Three-index conditions on a few orbitals: singlet ZrC at 2.1 Å, (6e, 9o)

The bond is stretched from 1.77 to 2.1 Å. H is the Coulomb Hamiltonian of 6 electrons in the 9 natural orbitals of a ¹A₁ CASSCF/def2-SVP (core potential on Zr) solution, with 6 inner orbitals (4 a₁, 1 b₁, 1 b₂) kept full. This finite model is defined by its integrals in double precision, and its lower bounds say nothing about the continuum.

Orbitals (C2v labels; main atomic weights; outer means beyond the valence shells):
1 (b₁), 2 (b₂): π; Zr 4d 54%, C 2p 45%
3 (a₁): σ; Zr 5s 42%, C 2p 41%
4 (a₁): σ*; Zr 5s 41%, C 2p 41%, non-valence 10%
5 (b₁), 6 (b₂): π*; C 2p 53%, Zr 4d 46%
7 (a₁): σ*; Zr 4d 62%, C 2p 15%, non-valence 19%
8 (a₁), 9 (a₂): outer C dδ

The determinant Φ with occupations |222000000⟩ lies at −84.0050 hartree. E is H's lowest singlet eigenvalue, in millihartree (mEh) from there, and −E will be called the correlation energy. On which orbitals must T1 and T2′ be imposed to mend the DQG lower bound?

Energy bounds are rounded outwards (lower ones down, upper ones up). The gaps and percentages that follow come from the printed numbers.

⟨H⟩ is linear in the one- and two-electron density matrices (the moments), so its minimum under conditions that every state obeys is a lower bound, here certified in interval arithmetic. The minimizing moments are called the optimum. With annihilators a, occupations n = a†a and their total N, ⟨B†B⟩ ≥ 0 for any linear combination B of monomials aa (D), a†a† (Q) or a†a (G). For aaa (T1) or a†aa (T2), the three-electron terms cancel in ⟨B†B + BB†⟩ ≥ 0. T2′ is ⟨B†B + CC†⟩ ≥ 0, where C is of type a†aa and B adds single annihilators to it. The moments are spin-invariant, and obey the sum rules ⟨X(N − 6)⟩ = ⟨XS_z⟩ = 0 for X = 1 or a†a.

Full CI (672 ¹A₁ functions) gives a state Ψ with the leading weights |222000000⟩ 0.614, |220200000⟩ 0.182, |022020000⟩ 0.029, |202002000⟩ 0.029, |112011000⟩ 0.026, |121110000⟩ 0.026 and occupations 1.816, 1.816, 1.480, 0.502, 0.184, 0.184, 0.017, 0.001, 0.001. Ψ proves E ≤ −204.64 and is numerically exact, so a lower bound's gap to that is its own slack. DQG gives E ≥ −221.86 in 0.5 s, a gap of 17.22 mEh, or 8.4% of the correlation energy.

Restricted to k orbitals, T1 and T2′ are matrices with one row for each operator, or k(2k² − k + 1) spin-adapted rows. The DQG optimum, with (uncertified) occupations 1.775, 1.775, 1.507, 0.542, 0.179, 0.179, 0.039, 0.001, 0.001, violates them by over 10⁻⁵ on 7 of the 36 pairs, 46 of the 84 triples and 112 of the 126 quadruples of orbitals. An eigenvalue is the least value of a condition's mean square over B with coefficients of norm 1. Each line below adds the conditions on one of the most violated sets to DQG, or on all sets of a size at once, as separate matrices.
orbitals | rows | lowest eigenvalue | E ≥ | DQG gap closed
{1,5} | 14 | −0.0064 | −221.84 | 0.1%
{2,6} | 14 | −0.0064 | −221.84 | 0.1%
{3,4,7} | 48 | −0.019 | −220.65 | 7.0%
{1,5,6} | 48 | −0.0099 | −221.67 | 1.1%
{2,5,6} | 48 | −0.0099 | −221.67 | 1.1%
{1,3,4,5} | 116 | −0.025 | −220.67 | 6.9%
{2,3,4,6} | 116 | −0.025 | −220.67 | 6.9%
{1,2,5,6} | 116 | −0.023 | −220.31 | 9.0%
{3,4,5,7} | 116 | −0.020 | −220.55 | 7.6%
all pairs | 504 | – | −221.81 | 0.3%
all triples | 4032 | – | −220.43 | 8.3%

Now grow the best of those quadruples, 1, 2 [π] and 5, 6 [π*], by adding each time the orbital that exposes the lowest eigenvalue. The DQG optimum violates T1 on the set. Take B₁ = a₆↑a₁↓a₁↑ and B₂ = a₅↓a₂↑a₁↑ (braces are anticommutators).
rounded mean of | Ψ | DQG
{B₁†, B₁} = n₁↑n₁↓n₆↑ + (1−n₁↑)(1−n₁↓)(1−n₆↑) = 1 − n₁↑ − n₁↓ − n₆↑ + n₁↑n₁↓ + n₁↑n₆↑ + n₁↓n₆↑ | 0.101 | 0.106
{B₂†, B₂} = n₁↑n₂↑n₅↓ + (1−n₁↑)(1−n₂↑)(1−n₅↓) | 0.014 | 0.000
{B₁†, B₂} = [n₁↑ + (1−n₁↑)]a†₁↓a†₆↑a₅↓a₂↑ = a†₁↓a†₆↑a₅↓a₂↑ | 0.017 | 0.034
In the last column B₂ has a mean square of about zero, which by Cauchy–Schwarz leaves no room for such a cross term. For B = B₁ − 2B₂, ⟨B†B + BB†⟩ = 0.106 + 4×0.000 − 4×0.034 = −0.030, against 0.089 in Ψ.
The DQG optimum violates T2′ on the set. Take B₁ = a†₅↓a₆↑a₂↓ and B₂ = a†₅↑a₆↑a₂↑.
rounded mean of | Ψ | DQG
{B₁†, B₁} = n₂↓(1−n₅↓)n₆↑ + (1−n₂↓)n₅↓(1−n₆↑) = n₅↓ − n₂↓n₅↓ + n₂↓n₆↑ − n₅↓n₆↑ | 0.014 | 0.003
{B₂†, B₂} = n₂↑(1−n₅↑)n₆↑ + (1−n₂↑)n₅↑(1−n₆↑) | 0.020 | 0.003
{B₁†, B₂} = −[n₆↑ + (1−n₆↑)]a†₂↓a†₅↑a₅↓a₂↑ = −a†₂↓a†₅↑a₅↓a₂↑ | −0.006 | −0.011
In the last column the cross term's size exceeds the Cauchy–Schwarz limit √(0.003×0.003) = 0.003. For B = B₁ + B₂, ⟨B†B + BB†⟩ = 0.003 + 0.003 − 2×0.011 = −0.016, against 0.022 in Ψ. With 116 rows on {1,2,5,6} (0.6 s), E ≥ −220.31: 9.0% of the DQG gap is closed.

Adding orbital 3, 4, 7, 8 or 9 would expose an eigenvalue of −0.0064, −0.0033, −0.0016, −0.00016 or −0.00016, so 3 [σ] is next. The previous optimum violates T1 on the enlarged set. Take B₁ = a₆↑a₃↓a₃↑, B₂ = a₆↑a₁↓a₁↑, B₃ = a₆↓a₆↑a₂↑ and B₄ = a₆↑a₂↓a₂↑.
rounded mean of | Ψ | optimum
{B₁†, B₁} = n₃↑n₃↓n₆↑ + (1−n₃↑)(1−n₃↓)(1−n₆↑) = 1 − n₃↑ − n₃↓ − n₆↑ + n₃↑n₃↓ + n₃↑n₆↑ + n₃↓n₆↑ | 0.251785 | 0.271609
{B₂†, B₂} = n₁↑n₁↓n₆↑ + (1−n₁↑)(1−n₁↓)(1−n₆↑) | 0.101409 | 0.116372
{B₃†, B₃} = n₂↑n₆↑n₆↓ + (1−n₂↑)(1−n₆↑)(1−n₆↓) | 0.002267 | 0.006310
{B₄†, B₄} = n₂↑n₂↓n₆↑ + (1−n₂↑)(1−n₂↓)(1−n₆↑) | 0.002001 | 0.001429
{B₁†, B₂} = [n₆↑ + (1−n₆↑)]a†₃↑a†₃↓a₁↓a₁↑ = a†₃↑a†₃↓a₁↓a₁↑ | 0.009056 | 0.004861
{B₁†, B₃} = −[n₆↑ + (1−n₆↑)]a†₃↑a†₃↓a₆↓a₂↑ = −a†₃↑a†₃↓a₆↓a₂↑ | 0.000148 | −0.003042
{B₁†, B₄} = [n₆↑ + (1−n₆↑)]a†₃↑a†₃↓a₂↓a₂↑ = a†₃↑a†₃↓a₂↓a₂↑ | 0.009056 | 0.004862
{B₂†, B₃} = −[n₆↑ + (1−n₆↑)]a†₁↑a†₁↓a₆↓a₂↑ = −a†₁↑a†₁↓a₆↓a₂↑ | 0.000057 | −0.000121
{B₂†, B₄} = [n₆↑ + (1−n₆↑)]a†₁↑a†₁↓a₂↓a₂↑ = a†₁↑a†₁↓a₂↓a₂↑ | 0.009836 | 0.010396
{B₃†, B₄} = −[n₂↑n₆↑ − (1−n₂↑)(1−n₆↑)]a†₆↓a₂↓ = (1 − n₂↑ − n₆↑)a†₆↓a₂↓ | −0.000080 | 0.001611
For B = B₁ + 4B₂ + 12B₃ − 44B₄, the last column gives ⟨B†B + BB†⟩ = 0.271609 + 16×0.116372 + 144×0.006310 + 1936×0.001429 + 8×0.004861 − 24×0.003042 − 88×0.004862 − 96×0.000121 − 352×0.010396 − 1056×0.001611 = −0.025455, against 1.981465 in Ψ.
The previous optimum violates T2′ on the enlarged set. Take B₁ = a†₂↓a₂↑a₁↑, B₂ = a†₅↓a₅↑a₁↑ and B₃ = a†₃↓a₃↑a₁↑.
rounded mean of | Ψ | optimum
{B₁†, B₁} = n₁↑n₂↑(1−n₂↓) + (1−n₁↑)(1−n₂↑)n₂↓ = n₂↓ + n₁↑n₂↑ − n₁↑n₂↓ − n₂↑n₂↓ | 0.0218 | 0.0178
{B₂†, B₂} = n₁↑n₅↑(1−n₅↓) + (1−n₁↑)(1−n₅↑)n₅↓ | 0.0269 | 0.0159
{B₃†, B₃} = n₁↑n₃↑(1−n₃↓) + (1−n₁↑)(1−n₃↑)n₃↓ | 0.0201 | 0.0067
{B₁†, B₂} = [n₁↑ + (1−n₁↑)]a†₂↑a†₅↓a₅↑a₂↓ = a†₂↑a†₅↓a₅↑a₂↓ | 0.0055 | 0.0107
{B₁†, B₃} = [n₁↑ + (1−n₁↑)]a†₂↑a†₃↓a₃↑a₂↓ = a†₂↑a†₃↓a₃↑a₂↓ | −0.0138 | −0.0083
{B₂†, B₃} = [n₁↑ + (1−n₁↑)]a†₃↓a†₅↑a₅↓a₃↑ = a†₃↓a†₅↑a₅↓a₃↑ | −0.0032 | 0.0025
For B = B₁ − B₂ + B₃, the last column gives ⟨B†B + BB†⟩ = 0.0178 + 0.0159 + 0.0067 − 2×0.0107 − 2×0.0083 − 2×0.0025 = −0.0026, against 0.0366 in Ψ. With 230 rows on {1,2,3,5,6} (0.7 s), E ≥ −220.10: 10% of the DQG gap is closed.

Adding orbital 4, 7, 8 or 9 would expose an eigenvalue of −0.038, −0.010, −0.00032 or −0.00032, so 4 [σ*] is next. The previous optimum violates T1 on the enlarged set. Take B₁ = a₄↓a₄↑a₂↑, B₂ = a₆↓a₄↑a₃↑ and B₃ = a₆↑a₄↓a₃↑.
rounded mean of | Ψ | optimum
{B₁†, B₁} = n₂↑n₄↑n₄↓ + (1−n₂↑)(1−n₄↑)(1−n₄↓) = 1 − n₂↑ − n₄↑ − n₄↓ + n₂↑n₄↑ + n₂↑n₄↓ + n₄↑n₄↓ | 0.252 | 0.281
{B₂†, B₂} = n₃↑n₄↑n₆↓ + (1−n₃↑)(1−n₄↑)(1−n₆↓) | 0.031 | 0.015
{B₃†, B₃} = n₃↑n₄↓n₆↑ + (1−n₃↑)(1−n₄↓)(1−n₆↑) | 0.023 | 0.013
{B₁†, B₂} = [n₄↑ + (1−n₄↑)]a†₂↑a†₄↓a₆↓a₃↑ = a†₂↑a†₄↓a₆↓a₃↑ | 0.064 | 0.063
{B₁†, B₃} = −[n₄↓ + (1−n₄↓)]a†₂↑a†₄↑a₆↑a₃↑ = −a†₂↑a†₄↑a₆↑a₃↑ | −0.053 | −0.059
{B₂†, B₃} = [n₃↑ + (1−n₃↑)]a†₄↑a†₆↓a₆↑a₄↓ = a†₄↑a†₆↓a₆↑a₄↓ | −0.013 | −0.006
For B = B₁ − 2B₂ + 2B₃, the last column gives ⟨B†B + BB†⟩ = 0.281 + 4×0.015 + 4×0.013 − 4×0.063 − 4×0.059 + 8×0.006 = −0.047, against 0.104 in Ψ.
The previous optimum violates T2′ on the enlarged set. Take B₁ = a†₆↓a₄↑a₂↑, B₂ = a†₅↓a₄↑a₁↑ and B₃ = a†₄↓a₄↑a₃↑.
rounded mean of | Ψ | optimum
{B₁†, B₁} = n₂↑n₄↑(1−n₆↓) + (1−n₂↑)(1−n₄↑)n₆↓ = n₆↓ + n₂↑n₄↑ − n₂↑n₆↓ − n₄↑n₆↓ | 0.250 | 0.264
{B₂†, B₂} = n₁↑n₄↑(1−n₅↓) + (1−n₁↑)(1−n₄↑)n₅↓ | 0.250 | 0.264
{B₃†, B₃} = n₃↑n₄↑(1−n₄↓) + (1−n₃↑)(1−n₄↑)n₄↓ | 0.036 | 0.017
{B₁†, B₂} = −[n₄↑ + (1−n₄↑)]a†₂↑a†₅↓a₆↓a₁↑ = −a†₂↑a†₅↓a₆↓a₁↑ | −0.037 | −0.039
{B₁†, B₃} = −[n₄↑ + (1−n₄↑)]a†₂↑a†₄↓a₆↓a₃↑ = −a†₂↑a†₄↓a₆↓a₃↑ | −0.064 | −0.063
{B₂†, B₃} = −[n₄↑ + (1−n₄↑)]a†₁↑a†₄↓a₅↓a₃↑ = −a†₁↑a†₄↓a₅↓a₃↑ | 0.064 | 0.063
For B = B₁ − B₂ + 4B₃, the last column gives ⟨B†B + BB†⟩ = 0.264 + 0.264 + 16×0.017 + 2×0.039 − 8×0.063 − 8×0.063 = −0.130, against 0.126 in Ψ. With 402 rows on {1,2,3,4,5,6} (0.9 s), E ≥ −216.00: 34% of the DQG gap is closed.

Adding orbital 7, 8 or 9 would expose an eigenvalue of −0.021, −0.00037 or −0.00037, so 7 [σ*] is next. With 644 rows on {1,2,3,4,5,6,7} (1.8 s), E ≥ −209.09: 74% of the DQG gap is closed.

Adding orbital 8 or 9 would expose an eigenvalue of −0.0013 or −0.0013, so 8 [outer C dδ] is next. With 968 rows on {1,2,3,4,5,6,7,8} (3.6 s), E ≥ −208.76: 76% of the DQG gap is closed.

Orbital 9 [outer C dδ] comes last. With 1,386 rows on {1,2,3,4,5,6,7,8,9} (6.8 s), E ≥ −207.44: 84% of the DQG gap is closed, and 2.80 mEh (1.4% of the correlation energy) is left.

So 7 of the 9 orbitals, with 46% of the rows, bring 89% of what all 9 gain.